Frustrating spins 1 and 7/2 on a triangle with a dangling site on each vertex

Sites 1, 3, 4, 5, 6 have spin s = 1; site 2 has spin s = 7/2. H = Σ J Sᵢ·Sⱼ over 6 bonds:
J = 2 on 1–2, 1–4, 2–3, 3–6
J = 1 on 2–5
J = x on 1–3
As x rises from 0, bound the first point x* at which the ground state's total spin changes.

Bounds are rounded outwards (lower ones down, upper ones up), and the intercepts and slopes of the states' lines are rounded up.

Write H = A + xB. For x ≤ 0, Lieb–Mattis applies to the sublattices {1,3,5} and {2,4,6}, of spins 3×1 = 3 and 7/2 + 2×1 = 11/2, so S = 5/2. Let E be the lowest energy with S = 5/2, and F that of the other 8 sectors. Certified diagonalization (<0.1 s) gives, at x = 0:
S | multiplets | energy ≥ | slope ⟨B⟩ ≤
1/2 | 14 | −23.048 | 0.892
3/2 | 30 | −24.646 | 0.891
5/2 | 45 | −26.148 | 0.935
7/2 | 51 | −23.315 | 0.944
9/2 | 45 | −19.221 | 0.950
11/2 | 30 | −11.886 | 0.978
The 3 sectors left out have energy ≥ −2.647.

Split B into solvable pieces:
  S₁·S₃ ≥ −1×(1 + 1) = −2
So B ≥ −2. By Weyl, F ≥ −24.646 − 2x while E's state at x = 0 gives E ≤ −26.147 + 0.935x, so x* ≥ 1.501/2.935 ≥ 0.511.

E and F are concave, so they lie above their chords and below their states' lines ⟨A⟩ + x⟨B⟩. The spin holds while one of E's lines is under F's chords, and has changed once one of F's lines is under E's chords.
x = 2: E ≥ −24.348 with line −26.044 + 0.849x, and F ≥ −22.982 (S = 3/2) with line −24.469 + 0.744x.
  [0, 2] is safe: at worst, at 2, −24.346 < −22.982.

So S = 5/2 for every x up to 2, and x* is larger, if it exists. Classical spins start to cant near 3.50. Further diagonalization finds a ground state with S = 5/2 at x = 3, 5 and 10.